Contact forces on a line: energy bounds for AABBC with masses 1 : 4 : 2

Particles on a continuous line, at zero total momentum, have H = Σpᵢ²/2mᵢ − Σgᵢⱼ δ(xᵢ − xⱼ), with ħ = 1, masses m_A = 1, m_B = 4 and m_C = 2, and couplings g_AA = 0, g_AB = 1, g_AC = −1, g_BB = 2 and g_BC = 2. Like particles are bosons. Bound the bottom E of the spectrum of AABBC, and test its stability.

Bounds given as decimals are rounded outwards (lower ones down, upper ones up), and decimal values of ε down. Percentages come from the printed numbers.

Pairs. If the kinetic energy is shared out as Σaᵢⱼpᵢⱼ², with pᵢⱼ conjugate to xᵢ − xⱼ, each attractive pair contributes at least −g²/4a. With μ the reduced mass, the naive a = 1/(8μ) drops the pairs' overall motion, and Hall and Post's a = (mᵢ + mⱼ)/(2μΣm) does not. Their optimized version also mixes spectators' momenta into each pᵢⱼ (particles are numbered alphabetically). Percentages are gaps to the best upper bound, relative to its size.
The attractive pairs AB, BB and BC get a = (5/32, 1/16, 3/32) and E ≥ 4 × (−8/5) − 16 + 2 × (−32/3) = −656/15 (224%), or a = (25/96, 1/6, 3/16) and E ≥ 4 × (−24/25) − 6 + 2 × (−16/3) = −1538/75 (52%). With p₁₃ = (p₁ − p₃)/2 − (339/800)p₂ − (357/800)p₄ − (181/400)p₅, p₃₄ = (p₃ − p₄)/2 and p₃₅ = (p₃ − p₅)/2 + (6/31)(p₁ + p₂) + (19/124)p₄, the shares can be a = (0.2911, 0.1917, 0.2283), rounded down, and E ≥ −17.42 (29%).

Orderings. Cut space into the orderings of the particles, and split each contact's g into shares y and y′ for the two orderings that meet there. In one ordering, give the particles numbers u that step up by y from left to right. Completing the squares |∂ᵢΨ + 2mᵢuᵢΨ|², with Σmu shifted to 0, absorbs those shares and leaves the energy ε = −2[Σmu² − (Σmu)²/Σm], so E ≥ min ε. One choice is y = g/2. Another is Barta's, 2mᵢuᵢ = −∂ᵢ ln ψ for ψ = exp(−Σκᵢⱼ|xᵢ − xⱼ|) with κ = μg, and then ε is ψ's local energy. Mirror images are counted together.
Here κ = 0 (AA), 4/5 (AB), −2/3 (AC), 4 (BB) and 8/3 (BC).
ordering | ε for y = g/2 | 2mu from ψ | its ε
AABBC | −101/6 | −14/15, −14/15, −76/15, 44/15, 4 | −412/45
AABCB | −47/2 | −14/15, −14/15, −76/15, −4/3, 124/15 | −196/15
AACBB | −77/6 | −14/15, −14/15, −20/3, 4/15, 124/15 | −308/15
ABABC | −43/3 | −14/15, −20/3, 2/3, 44/15, 4 | −508/45
ABACB | −19/3 | −14/15, −20/3, 2/3, −4/3, 124/15 | −76/5
ABBAC | −53/6 | −14/15, −20/3, 4/3, 34/15, 4 | −12.79
ABBCA | −31/2 | −14/15, −20/3, 4/3, 16/3, 14/15 | −344/25
ABCAB | −7 | −14/15, −20/3, 0, −2/3, 124/15 | −664/45
ABCBA | −25 | −14/15, −20/3, 0, 20/3, 14/15 | −11.99
ACABB | −19/3 | −14/15, −16/3, −34/15, 4/15, 124/15 | −56/3
ACBAB | −37/3 | −14/15, −16/3, −4/3, −2/3, 124/15 | −248/15
BAABC | −23/2 | −124/15, 2/3, 2/3, 44/15, 4 | −14.07
BAACB | −29/6 | −124/15, 2/3, 2/3, −4/3, 124/15 | −1348/75
BABAC | −19/3 | −124/15, 2/3, 4/3, 34/15, 4 | −140/9
BACAB | −1 | −124/15, 2/3, 0, −2/3, 124/15 | −17.53
BBAAC | −15/2 | −124/15, −4/15, 34/15, 34/15, 4 | −796/45
Halving is limited by ABCBA, where u = (0, 1/2, 3/2, 5/2, 3) and E ≥ −2[79/2 − 18²/12] = −25 (85%). Barta's choice is limited by AACBB, and gives E ≥ −308/15 (52%).

Best shares. Maximizing min ε, with y + y′ ≥ g at each contact, is a convex problem, whose solution is rounded here. The last column compares its multipliers with the orderings' probabilities in the best one-term trial state, each rounded so that they add up to 1.
ordering | y | ε | probability
AABBC | 0, −0.118, 1, 1.08 | −13.62 | 0.151 / 0.170
AABCB | 0, −0.214, 0.827, 0.92 | −13.63 | 0.105 / 0.104
AACBB | 0, −0.892, 1.173, 1 | −13.63 | 0.132 / 0.103
ABABC | −0.184, 1.118, 0.027, 0.942 | −13.63 | 0.044 / 0.046
ABACB | −0.239, 1.214, −0.503, 1.058 | −13.62 | 0.029 / 0.028
ABBAC | −0.148, 1, 0.973, −0.102 | −13.62 | 0.050 / 0.055
ABBCA | −0.184, 1, 1.128, −0.898 | −13.63 | 0.249 / 0.264
ABCAB | −0.291, 1.004, −0.497, 1.272 | −13.63 | 0.030 / 0.028
ABCBA | −0.272, 0.872, 0.872, −0.272 | −13.61 | 0.094 / 0.108
ACABB | −0.688, −0.108, 1.039, 1 | −13.63 | 0.043 / 0.034
ACBAB | −0.803, 0.996, −0.039, 1.184 | −13.61 | 0.041 / 0.034
BAABC | 1.184, 0, 0.088, 0.835 | −13.62 | 0.007 / 0.006
BAACB | 1.239, 0, −0.611, 1.165 | −13.62 | 0.005 / 0.004
BABAC | 1.148, 0.015, 0.912, −0.197 | −13.63 | 0.009 / 0.007
BACAB | 1.291, −0.389, −0.389, 1.291 | −13.63 | 0.002 / 0.002
BBAAC | 1, 0.985, 0, −0.312 | −13.62 | 0.009 / 0.007
So E ≥ −13.63, and with six decimals in y, E ≥ −13.62 (1.0%, 0.1 s).

Upper bounds. The state exp(−Σ c × gap between neighbours) is continuous if each rate c depends only on the two groups that the gap separates, and an ordering then has weight Π1/c, as does its mirror image.
Barta's ψ has c = 14/15 (A|ABBC), 124/15 (B|AABC), 4 (C|AABB), 28/15 (AA|BBC), 38/5 (AB|ABC), 94/15 (AC|ABB), 128/15 (BB|AAC) and 104/15 (BC|AAB), and the weighted mean of its unrounded ε gives E ≤ −13.21. Rates (1, 7.8, 4.8, 2.1, 7.7, 6.3, 7.6, 7.5) give −13.43, and a sum of six such terms gives −13.48 (7.2 s).

Result. The same method bounds the fragments, whose energies are the break-up thresholds. For the whole cluster, −13.62 ≤ E ≤ −13.48. The thresholds obey E(ABBC) ≥ −13.01, E(BBC) + E(AA) ≥ −12.40, E(AABB) ≥ −6.99 and E(ABB) + E(AC) ≥ −5.49, and the rest are no lower than the last, so AABBC is stable by at least 0.47.